Lower bounds from smaller clusters, for charges (−1, −1, −1, +3) of masses (10, 3, 3, 1) in a plane

Four point charges move in a continuous plane, with H = Σ pᵢ²/2mᵢ + Σᵢ<ⱼ qᵢqⱼ/rᵢⱼ and ħ = 1. Particles 1 to 4 have charges −1, −1, −1, +3 and masses 10, 3, 3, 1. E is the bottom of the spectrum, at zero total momentum, with identical particles symmetric in space. Labels such as 14 name groups of particles. Bound E by splitting H.

Bounds are rounded outwards (lower ones down, upper ones up). Gaps, and percentages of them, come from the printed numbers.

If H is split into pieces, E is at least the sum of their ground energies. An attraction −g/r with kinetic energy νk²/2, where the momentum k is conjugate to the separation, has the ground energy −2g²/ν. An isolated pair has ν = 1/mᵢ + 1/mⱼ:
attracting pairs | g | ν | energy alone
14 | 3 | 1.1 | −16.36
24, 34 | 3 | 4/3 | −13.5

Drop the repulsions (12, 13, 23) and divide each particle's kinetic energy equally among its attractions. Rounded down, the pairs get ν₁₄ = 13/30; ν₂₄ = ν₃₄ = 2/3, so E ≥ −2[9/(13/30) + 2 × 9/(2/3)] ≥ −95.54. Better, particle 4 gives 0.49 to 14, 0.25 to 24 and 0.26 to 34. Then ν₁₄ = 0.59; ν₂₄ = 7/12; ν₃₄ = 0.5933, and E ≥ −2[9/0.59 + 9/(7/12) + 9/0.5933] ≥ −91.71.

At zero total momentum p₁ can be eliminated, and any combination Σcₙpₙ with cⱼ − cᵢ = 1 (and c₁ = 0) is conjugate to the separation of i and j. A semidefinite program picks
k₁₄ = 0.406p₂ + 0.406p₃ + p₄, ν₁₄ = 0.772
k₂₄ = −0.577p₂ + 0.026p₃ + 0.423p₄, ν₂₄ = 0.915
k₃₄ = 0.026p₂ − 0.577p₃ + 0.423p₄, ν₃₄ = 0.915
To three decimals, Σνk² is 0.433p₂² + 0.433p₃² + 1.099p₄² + 0.2p₂·p₃ + 0.2p₂·p₄ + 0.2p₃·p₄, and twice the kinetic energy is 0.433p₂² + 0.433p₃² + 1.1p₄² + 0.2p₂·p₃ + 0.2p₂·p₄ + 0.2p₃·p₄. Unrounded, the latter minus the former is positive semidefinite. So E ≥ −2[9/0.772 + 2 × 9/0.915] ≥ −62.67.

A triple can also keep part of a repulsion. Each takes a positive part of the kinetic form, which fixes its three ν (rounded here, with their shares of the isolated values; the rest of each is spent in triples that lack that pair). Its energy is at least inf (hφ)/φ for its Hamiltonian h and any φ > 0 (Barta). Here log φ is a polynomial of 255 terms in compactified distances, and Bernstein expansions verify the infimum. With optimized shares:
124 (and likewise 134): potential −1.5/r₁₄ − 1.77/r₂₄ + 1/r₁₂, with ν₁₄ = 0.5068 (46%), ν₂₄ = 0.7247 (54%), ν₁₂ = 0.1589 (37%). Its pair 14 alone would have −8.879, and the triple is above −13.644.
234: potential −1.23/r₂₄ − 1.23/r₃₄ + 1/r₂₃, with ν₂₄ = 0.4580 (34%), ν₃₄ = 0.4580 (34%), ν₂₃ = 0.1598 (24%). Its pair 24 alone would have −6.607, and the triple is above −8.724.
So E ≥ −2 × 13.644 − 8.724 ≥ −36.02.

From above, 200 correlated Gaussians give E ≤ −33.40, in ball arithmetic. Relative to that energy:
pieces | E ≥ | gap | seconds
pairs, equal shares | −95.54 | 186% | –
pairs, tuned shares | −91.71 | 175% | –
pairs, mixed momenta | −62.67 | 88% | 0.02
triples | −36.02 | 7.8% | 130
Thus −36.02 ≤ E ≤ −33.40, from the row for triples. Triples close 91% of the gap that pairs leave.

The rest is uncertified. The triples' own trial energies add up to −35.59, so up to about 16% of their gap comes from bounding them, and the rest from the splitting. With the repulsions dropped, the best triples would give about −59.8. In the Gaussian state the repulsion is 12.7 (12, 13) and 5.16 (23), or 61% of the pairs' gap of 29.27. Each triple's mean in that state exceeds its bound. The last column is the loss, relative to |E|, of the best splitting without that triple and its copies.
triple | mean | excess, over all copies | loss without it
124 (×2) | −12.790 | 1.708 | 52%
234 | −7.827 | 0.897 | 17%

The relaxations' optimal ⟨1/r⟩, beside the Gaussian state's:
pairs | coupling | pairs' optimum | triples' optimum | Gaussians
12, 13 | +1 | dropped | 5.8 | 6.37
14 | −3 | 15.5 | 11 | 11.3
23 | +1 | dropped | 4.4 | 5.16
24, 34 | −3 | 13.1 | 8.8 | 8.48